Electron capture from hydrogen (n = 1) into Ti²¹⁺ (n = 13)

An electron in ℝ³ has H = −½Δ − 22/r_A − 1/r_B in atomic units, with A and B fixed R apart. In ξ = (r_A+r_B)/R and η = (r_B−r_A)/R, the level 13qσ of TiH²²⁺ has axial angular momentum m = 0, no node in ξ and 12 nodes in η, and 14rσ has one more in η (the names are those of the united atom). How close do their energies E come for 17 ≤ R ≤ 25?

Bounds are rounded outwards (lower ones down, upper ones up). Percentages and the tables' bounds on the gap come from the printed numbers.

A's n = 13 parabolic state with n₁ = 0, n₂ = 12 has E ≈ −242/169 − 1/R − 117/(11R²) − 121.5/R³, and B's n = 1 state with n₂ = 0 has E ≈ −1/2 − 22/R. To order 1/R these uncertified curves meet at 21/(315/338) = 22.5, and with all their terms at 21.7. Their combinations have 12 + 0 = 12 or 13 nodes in η.

With E = −2p²/R², 2r_Ar_B(H−E) is the sum of X = −∂(ξ²−1)∂ + p²(ξ²−1) − 23Rξ on ξ > 1 and Y = −∂(1−η²)∂ + p²(1−η²) − 21Rη on |η| < 1. Both levels use X's lowest eigenvalue α, with Y's 13th or 14th β. Those never coincide, so 13qσ and 14rσ can't cross. As α + β grows with p and vanishes at a level, the level is above a trial energy exactly when α + β > 0 there. On Laguerre and Legendre series, X and Y are diagonal plus a sum of squares. Dropping the squares beyond a cut gives exact floors under α and β, and zeroing the coefficients beyond it gives ceilings.
At R = 21.5 and p = 18.8, 13qσ has α ≤ −471.9 and β ≤ 471.4, so α + β ≤ −0.5, and 14rσ has α ≥ −471.94 and β ≥ 472.19, so α + β ≥ 0.25. In Y, 353.4(1−η²) − 451.5η crests at η = −0.64 with the value 497.6, 26.2 above 13qσ's β ≈ 471.4, so the electron has to tunnel from B to A.

At 21.5, cuts at N Laguerre and L Legendre terms give:
N | L | 13qσ | 14rσ | apart by at least | time
3 | 24 | [−4.52, −1.49] | [−3.44, −1.32] | overlap | 30 ms
3 | 27 | [−2.45, −1.52] | [−2.04, −1.42] | overlap | 30 ms
3 | 30 | [−1.577, −1.529] | [−1.571, −1.502] | overlap | 30 ms
4 | 33 | [−1.5395, −1.5327] | [−1.5280, −1.5246] | 0.0047 | 30 ms
4 | 36 | [−1.53406, −1.53381] | [−1.52601, −1.52573] | 0.0078 | 30 ms
5 | 39 | [−1.53385, −1.53384] | [−1.52576, −1.52575] | 0.00808 | 30 ms

From 17 to 25 the two trade places. The last column has each one's probability (uncertified) of being on B's side of the crest in Y's potential.
R | 13qσ | 14rσ | gap ≤ | on B
17 | [−1.80, −1.79] | [−1.59, −1.58] | 0.22 | 0.59, 0.10
21 | [−1.556, −1.555] | [−1.535, −1.534] | 0.022 | 0.91, 0.08
21.3 | [−1.542, −1.541] | [−1.531, −1.530] | 0.012 | 0.77, 0.23
21.5 | [−1.533842, −1.533841] | [−1.525756, −1.525755] | 0.00809 | 0.40, 0.60
21.7 | [−1.530, −1.529] | [−1.519, −1.518] | 0.012 | 0.10, 0.89
22 | [−1.527, −1.526] | [−1.505, −1.504] | 0.023 | 0.02, 0.97
25 | [−1.51, −1.50] | [−1.39, −1.38] | 0.13 | <0.01, >0.99

A table says nothing between its rows, but the product RE falls as R grows, by the virial theorem. So on a stretch [x, y] the gap is at least (y × 14rσ's floor at y − x × 13qσ's ceiling at x)/y. For instance,
on [23.4, 25], (23.4×1.51 − 25×1.39)/25 ≥ 0.0233;
on [22.5, 23.4], (22.5×1.521 − 23.4×1.445)/23.4 ≥ 0.0175;
on [22.05, 22.5], (22.05×1.525 − 22.5×1.483)/22.5 ≥ 0.0115;
on [21.529, 21.593], (21.529×1.533 − 21.593×1.5226)/21.593 ≥ 0.00585;
on [21.473, 21.529], (21.473×1.5346 − 21.529×1.5249)/21.529 ≥ 0.00570;
on [21.412, 21.473], (21.412×1.5367 − 21.473×1.5266)/21.473 ≥ 0.00573;
on [18.9, 20.32], (18.9×1.674 − 20.32×1.544)/20.32 ≥ 0.0130;
on [17, 18.9], (17×1.79 − 18.9×1.57)/18.9 ≥ 0.0400.
15 stretches prove a gap of at least 0.00500, 29 stretches (1.1 s) prove 0.00750, and 56 stretches (2.2 s) prove 0.00795. So the least gap is in [0.00795, 0.00809], which fixes it to 1.8%; its top end is 1.6% of hydrogen's n = 1 binding energy.

The slopes of the two series differ by 21/R² − 21.3/R³ − 365/R⁴ = 0.0416 at R = 21.5. With that, Landau–Zener theory (no bound) gives even odds of capture in one passage at the radial speed π(0.00809)²/(2 ln 2 × 0.0416) = 0.0036.